Two protons and three neutrons in the 0d5/2 shell with a delta force: bounds on the lowest I = 1/2, T = 1/2 level

Two protons and three neutrons occupy one j = 5/2 orbit, a finite basis of 12 states, as in the simplest model of ²¹Ne on a ¹⁶O core. In MeV,
H = −2 n₀ − 1.63 n₁ − 0.46 n₂ − 0.91 n₃ − 0.19 n₄ − 1.43 n₅,
where n_J counts the pairs of angular momentum J = 0, …, 5 (isospin 1 for even J, 0 for odd). The pair energies are those of an attractive contact force whose spin-triplet strength is 1.5 times its singlet strength, scaled and rounded. Bound E, the lowest of the two levels with total spin I = 1/2 and isospin T = 1/2.

Bounds are rounded outwards (lower ones down, upper ones up), and the certificate's collected terms down. Gaps and percentages come from the printed numbers.

⟨H⟩ depends only on the mean n_J ≥ 0, so minimizing it under any conditions that every state obeys bounds E from below. There are 5·4/2 = 10 pairs, so E ≥ 10·(−2) = −20. Written as a sum over pairs, T² fixes Y = n₀ + n₂ + n₄ at T(T + 1)/2 + 3·5·3/8 = 6. Likewise I² fixes X = 2 n₁ + 6 n₂ + 12 n₃ + 20 n₄ + 30 n₅ at I(I + 1) + 5·3·j(j + 1) = 3/4 + 525/4 = 132. These sum rules give −16.64, at n₀ = 27/5, n₄ = 3/5 and n₅ = 4.

The square of the rank-k multipole operator (k = 2, …, 5) can't be negative. Recoupled into pairs, it is G_k = 5 + 2 Σ R_k(J) n_J ≥ 0, with R_k(J) = −6(−1)^J{5/2 5/2 J; 5/2 5/2 k} (a 6j symbol). The isovector one (k ≥ 1) is G′_k = 15 + 2 (Σ_(J even) − 3 Σ_(J odd)) R_k(J) n_J ≥ 0. The SO(5) quasi-spin Casimir gives n₀ = [(5 − v)(13 − v)/4 + t(t + 1) − 3/4]/6 at seniority v and reduced isospin t. State counting allows (v, t) = (3, 1/2) and (5, 1/2), with n₀ = 5/6 and 0, so n₀ ≤ 5/6.

Of these 10 inequalities the minimum violates four. Each step imposes the violated one that raises the bound most. Bounds come from the unrounded minima.
1. Imposing n₀ ≤ 5/6 gives E ≥ −9.90, at n₀ = 5/6, n₁ = 19/28, n₂ = 31/6 and n₅ = 93/28. In its place, G₅ (which was −5.8) would give −13.38, G′₁ (which was −13) would give −14.31 and G₃ (which was −5.4) would give −14.42.
2. G′₁ = 15 − (70 n₀ − 186 n₁ + 46 n₂ − 66 n₃ − 10 n₄ + 150 n₅)/35 is −4.09 there. Imposing G′₁ ≥ 0 gives E ≥ −9.80, at n₀ = 5/6, n₁ ≈ 0.998, n₂ ≈ 4.53, n₄ ≈ 0.638 and n₅ ≈ 3.00.
Now all 10 hold. For a certificate, subtract the conditions with rounded multipliers, collect terms, and give all 10 pairs the lowest coefficient:
H ≥ H − 1.424 (5/6 − n₀) − 0.02656 G′₁ − 1.281 (Y − 6) − 0.01625 (X − 132)
≥ 8.2459 − 1.8039 n₀ − 1.8037 n₁ − 1.8036 n₂ − 1.1551 n₃ − 1.8036 n₄ − 1.8037 n₅
≥ 8.2459 − 10·1.8039 ≥ −9.80.
Leaving out one group at a time, the linear program falls to −12.25 without seniority and to −9.90 without the G′_k, and can spare the even-rank G_k or the odd-rank G_k.

Trial states in this sector bound E from above. One of greatest G₂, with n_J ≈ 0.68, 1.09, 3.04, 1.19, 2.29, 1.72, gives E ≤ −8.50. The best I = 1/2, T = 1/2 vector in 36 determinants (20 ms), with n_J ≈ 0.74, 0.92, 3.10, 1.33, 2.16, 1.75, gives E ≤ −8.52. The best vector's excess of 1.28 MeV over −9.80 comes from the certificate's terms (multiplier times value in the unrounded state), led by 0.6488·1.33 for n₃ (67%), 0.02656·10.0 for G′₁ (21%) and 1.424·0.0933 for (5/6 − n₀) (10%). The other 2% is rounding and smaller terms.

For O of the form a†a†a† (T1) or a†a†a (T2), the three-body terms of O†O + OO† ≥ 0 cancel, which leaves 25 matrix conditions on the n_J, of size ≤ 6. Step 2 violates nine, above all T2 at rank 7/2 and isospin 1/2. That one implies −8 n₀ + 176 n₁ − 36 n₂ + 209 n₃ + 35 n₄ − 55 n₅ ≥ 0, where step 2 has −137, and this cut alone gives −9.67. With all 25, a minimum (uncertified) has n_J ≈ 0.83, 1.39, 3.59, 0.11, 1.58, 2.49.
conditions | E ≥ | gap | time
sum rules | −16.64 | 829% | <1 ms
linear program | −9.80 | 131% | <1 ms
+ T1 | −9.74 | 124% | 10 ms
+ T2 | −9.56 | 106% | 20 ms
Gaps to the upper bound are shares of the 0.98 MeV of binding below −7.54, the mean energy of all T = 1/2 states. So −9.56 ≤ E ≤ −8.52 MeV, with the lower bound from the T2 row, whose own certificate isn't printed.

Nearby spins have these numbers of levels, two lower bounds and upper bound.
I | levels | linear program | + T1, T2 | E ≤
1/2 | 2 | −9.80 | −9.56 | −8.52
3/2 | 3 | −10.46 | −10.29 | −9.89
5/2 | 4 | −11.33 | −11.02 | −10.48
7/2 | 4 | −9.55 | −9.30 | −8.59
9/2 | 4 | −10.12 | −9.84 | −9.23
11/2 | 3 | −9.23 | −8.92 | −8.31
13/2 | 2 | −9.02 | −8.63 | −8.32
15/2 | 1 | −7.58 | −7.12 | −6.70
The lowest T = 1/2 level lies at or below −10.48. Run on all 9 possible spins, listed or not, the linear program proves that it has I = 5/2, the least bound among the rest being −10.46 at I = 3/2.